Onsager's bound for 90 ions in a round harmonic trap

90 classical point ions move in three dimensions, each of charge q = 1. A pair at distance r has the energy qq′/r, and the trap gives each particle ρ²/2, where ρ is its distance from the centre. A charge 2 of the same sign is fixed at the centre. Enclose the lowest energy E₀.

Bounds are rounded outwards (lower ones down, upper ones up). Gaps come from the printed bounds.

Onsager's idea is to smear each charge over a ball of radius a. By Newton's theorem that can only lower the repulsions, and it adds the self-energy 3q²/(5a). The result is a charged fluid, whose energy is convex in its density, so it can't lie below the fluid's equilibrium.

The fluid. A layer that encloses the charge y balances at ρ³ = y, and adds (3/2)(y²)^(1/3) per unit charge, whose integral is 0.9(y⁵)^(1/3). Here y runs from 2 to 92, so ρ runs from 1.2599 to 4.5144 and the energy is 1684.559.

Smearing also raises a particle's trap energy by (3/10)qa². The two costs are least at a³ = q, when the ball has the fluid's density, and then total 0.9q²/a. So a = 1, and with the unrounded a each particle costs 0.9. Subtracting 81.000 gives E₀ ≥ 1603.55.

The best of 300 numerical descents gives 1603.55 ≤ E₀ ≤ 1604.77. Its particles lie at these ρ:
fluid | crystal | 2a | median distance to the nearest particle
1.26–4.51 | 24 at 2.19–2.30, 66 at 3.71–3.87 | 2.00 | 1.63

Overlapping balls account for 18.6% of the gap (uncertified, from unrounded values): 319 pairs within 2.00, the closest at 1.58. The rest is the smeared crystal's energy above the fluid's. Relative to the correlation energy, 79.79, by which the crystal undercuts the 1684.559 of the fluid, the gap is 1.5%. Other shapes, each at its best size, do no better:
smearing | lower bound | gap
hollow spheres | 1599.51 | 6.6%
Gaussian clouds | 1600.81 | 5.0%

By the virial theorem the trap holds a third of E₀, so in any ground state its energy is between 534.51 and 534.93, and the root-mean-square ρ between 3.4464 and 3.4479.